Inner projections for two anyons with statistics parameter 1/5 in a trap, with dipolar repulsion

Two anyons in a plane gain the phase exp(iπα), α = 1/5, on exchange, and their wavefunction vanishes at contact. They have H = ½(p₁² + p₂² + r₁² + r₂²) + V in oscillator units, with V = 3/r³ at distance r. E is the lowest level with relative angular momentum α and an unexcited centre of mass.

Bounds are rounded outwards (lower ones down, upper ones up). Gaps come from the printed numbers.

Write the state as f(r) times the free r^(1/5) exp(−r²/4). On f, H = 11/5 + K + V, and means ⟨…⟩ have the weight r^(7/5) exp(−r²/2). Here Krᵏ = k rᵏ − k(k + 2/5) rᵏ⁻², so Kr = −(7/5)/r + r and Kr² = −24/5 + 2r². Its levels are 0, 2, 4, … ⟨Krᵏ⟩ = 0 and ⟨r⟩ = μ = √2 Γ(17/10)/Γ(6/5) ≈ 1.399535 give ⟨r⁻¹⟩ = (5/7)μ, ⟨r²⟩ = 12/5, ⟨r³⟩ = (17/5)μ, ⟨r⁴⟩ = 264/25, ⟨r⁵⟩ = (459/25)μ, ⟨r⁶⟩ = 8448/125 and ⟨r⁷⟩ = (16983/125)μ.

Schwarz's inequality gives V ≥ |g⟩⟨g|/⟨g²/V⟩ for any g. Choosing g = (K − ε)f makes this weaker repulsion solvable: it lifts as many of K's levels above ε as the quadratic form G = ⟨fg⟩ + ⟨g²/V⟩ has negative directions. Try f = 1, with Kf = 0 and 1/V = r³/3:
⟨r³f²⟩ = ⟨r³⟩ = (17/5)μ.
So G ≈ 1.5861ε² − ε, negative from 0 to 0.630. Hence E − 11/5 ≥ 0.630.

At ε = 1.232, one level must be lifted:
f = 1 − 2.6r − 0.32r²
g = 3.64/r + 0.304 + 0.6032r − 0.24576r²
⟨fg⟩ ≈ ⟨3.64/r − 9.16 − 1.352r − 1.91136r² + 0.445952r³ + 0.0786432r⁴⟩ ≈ −9.04815
⟨g²/V⟩ ≈ ⟨4.41653r + 0.737707r² + 1.49457r³ − 0.474129r⁴ + 0.0714761r⁵ − 0.0988283r⁶ + 0.0201327r⁷⟩ ≈ 9.04213.
G ≈ −0.00602 < 0, so E − 11/5 ≥ 1.232. Bazley's projection on 1, 2, 4, 8 and 16 of K's eigenfunctions gives 0.630, 1.037, 1.224, 1.2563 and 1.25885.

Building f from the first n of 1, r, r², …, with Rayleigh–Ritz in r, r², r³, …, encloses E − 11/5. Gaps are relative to V's shift of this level, about 1.26.
n | lower | upper | gap | time
2 | 1.18 | 1.30 | 9.5% | 8 ms
3 | 1.232 | 1.264 | 2.5% | 10 ms
4 | 1.248 | 1.261 | 1.0% | 10 ms
6 | 1.2582 | 1.2600 | 0.14% | 20 ms
8 | 1.25916 | 1.25950 | 0.027% | 30 ms
12 | 1.259200 | 1.259245 | 0.0036% | 60 ms
16 | 1.2592343 | 1.2592404 | 0.00048% | 0.11 s
24 | 1.25923829 | 1.25923853 | 1.9×10⁻⁵% | 0.27 s
So 3.45923829 ≤ E ≤ 3.45923853.